Two-sided bounds on the π ionization energies of heptafulvene

Heptafulvene, C₈H₈, is the planar ring C(CH₂)–CH–CH–CH–CH–CH–CH, numbered 1 to 7 in that order, with C8 on C1. The ring atoms lie on a circle in the yz plane, with z pointing from its centre to C1 and numbers increasing from +z towards +y, and outside bonds are radial (120° angles within substituents). Its bonds, and their symmetric copies, are C1–C2 = 1.47, C2–C3 = 1.36, C3–C4 = 1.45, C4–C5 = 1.36, C1–C8 = 1.37 and C–H = 1.09 Å. Ĥ is the Coulomb Hamiltonian of 8 π electrons (48 more are frozen) in 8 orbitals: π₁² π₂² π₃² π₄² of Hartree–Fock (RHF) in cc-pVDZ, and the 4 virtual π combinations closest to the STO-3G space. Its rounded integrals define a finite-basis problem, not the continuum one. Energies are in eV, with totals counted from E(RHF) = −307.557 Eh. The Fock levels are π₁ −13.51 (17% on C1), π₂ −11.00 (25% on C1), π₃ −10.49 (26% each on C3 and C6), π₄ −7.00 (30% on C8), π₅ 4.41 (22% each on C2 and C7), π₆ 5.55 (34% on C8), π₇ 11.32 (27% each on C4 and C5) and π₈ 11.71 (34% on C1). Percentages are uncertified weights of orbitals on atoms and, below, of vectors in excitations i → a of the RHF determinant (only the largest are listed).

ψ is the lowest of 900 ¹A₁ states (in C₂v). Bound the vertical ionization energies I₁ ≤ I₂ ≤ …, counted within each symmetry, to ²B₁ and ²A₂ states of C₈H₈⁺ in the same orbitals, with trial spaces of up to n + 1 holes and n particles (1h, 2h1p, …) and sharp floors under higher levels. Bounds are rounded outwards. Widths are taken from the printed bounds; other table entries, intermediate steps and diagnostics use unrounded values.

As exceptions, the intervals for I + ε and comparisons between bounds come from the printed numbers. In the tables, the Ritz value θ₁ is an upper bound, and so is rounded up.

A converged Temple bound fixes ψ's energy at −2.7707. Counted from there, Ritz values θ_j are upper bounds on I_j. Let W be the Gram matrix of their residuals, with W₁₁ = σ₁². Let β_m be level m + 1, rounded down after an untimed diagonalization and proved by a Cholesky factorization, so that I_(m+1) ≥ β_m. If θ_m < β_m, the eigenvalues of the m×m matrix θ_j δ_jk − W_jk/√((β_m − θ_j)(β_m − θ_k)) are lower bounds on I₁ to I_m (Lehmann; Temple for m = 1).

²B₁ has 1182 states, beginning with 87% π₄ hole, 72% π₂ hole, 31% π₁ hole and 33% π₁ hole, and β₁ = 10.55, β₂ = 12.36 and β₃ = 12.77. The bare π₄ hole has θ = 6.999 + 2.771, and 18% of its variance is from 2h1p terms; its largest part is 6.6% π₂ π₄ → π₆. At 3h2p, θ₁ = 7.535, θ₂ = 10.885, W₁₁ = 5.947, W₂₂ = 9.299 and |W₁₂| = 0.8787. Temple gives I₁ ≥ 7.535 − 5.947/(10.55 − 7.535) ≈ 5.56. For m = 2 the diagonal is 7.535 − 5.947/4.825 = 6.30 and 10.885 − 9.299/1.475 = 4.58, and the coupling 0.8787/√(4.825×1.475) = 0.329, so I₁ ≥ 4.51 and I₂ ≥ 6.36.
space | size | ms | θ₁ | σ₁ | I₁ ≥ (m = 1) | I₁ ≥ (m = 2) | I₁ ≥ (m = 3) | I₂ without β₁ | I₃ without β₂
1h | 3 | 5 | 9.77 | 6.90 | −51.28 | – | – | ≤ 13.78 | ≤ 16.28
2h1p | 35 | 5 | 9.11 | 6.08 | −16.44 | – | – | ≤ 12.38 | ≤ 14.39
3h2p | 209 | 9 | 7.54 | 2.44 | 5.56 | 4.51 | – | [6.36, 10.89] | ≤ 12.95
4h3p | 591 | 39 | 7.45 | 1.77 | 6.43 | 6.80 | 0.57 | [8.67, 10.65] | [9.09, 12.47]
5h4p | 976 | 150 | 7.371 | 0.399 | 7.320 | 7.338 | 7.340 | [10.36, 10.57] | [10.70, 12.39]
6h5p | 1148 | 230 | 7.3688 | 0.227 | 7.3525 | 7.3584 | 7.3591 | [10.527, 10.557] | [12.21, 12.37]
At 6h5p, m = 3 is 1.7 times as tight as Temple. At 4h3p, m = 3 is 6.7 times looser than Temple.

²A₂ has 1170 states, beginning with 82% π₃ hole, 68% π₄² → π₅, 22% π₁ π₄ → π₅ and 40% π₃ π₄ → π₆, and β₁ = 11.36, β₂ = 14.35 and β₃ = 15.01. The bare π₃ hole has θ = 10.494 + 2.771, and 19% of its variance is from 2h1p terms; its largest part is 6.2% π₃ π₄² → π₆². At 3h2p, Temple gives I₁ ≥ 10.646 − 2.757²/(11.36 − 10.646) ≈ 0.00.
space | size | ms | θ₁ | σ₁ | I₁ ≥ (m = 1) | I₁ ≥ (m = 2) | I₁ ≥ (m = 3)
1h | 1 | 2 | 13.27 | 7.03 | – | – | –
2h1p | 33 | 5 | 12.35 | 6.12 | – | −14.65 | –
3h2p | 203 | 9 | 10.65 | 2.76 | 0.00 | 1.30 | –
4h3p | 585 | 33 | 10.51 | 1.95 | 6.02 | 9.49 | 9.09
5h4p | 964 | 110 | 10.412 | 0.505 | 10.142 | 10.346 | 10.355
6h5p | 1136 | 250 | 10.408 | 0.277 | 10.327 | 10.388 | 10.391
At 6h5p, m = 3 is 4.8 times as tight as Temple.

The best bounds, including those from β, compare with Koopmans' theorem (ε is the Fock level, as rounded) as follows, for the distinct tabulated levels enclosed to within 2 eV:
state | largest part | I | width/I | Koopmans' −ε | I + ε
1 ²B₁ | 87% π₄ hole | [7.3591, 7.3688] | 0.13% | 7.00 | [0.3591, 0.3688]
1 ²A₂ | 82% π₃ hole | [10.391, 10.408] | 0.16% | 10.49 | [−0.099, −0.082]
2 ²B₁ | 72% π₂ hole | [10.55, 10.557] | 0.066% | 11.00 | [−0.450, −0.443]
3 ²B₁ | 31% π₁ hole | [12.36, 12.37] | 0.081% | – | –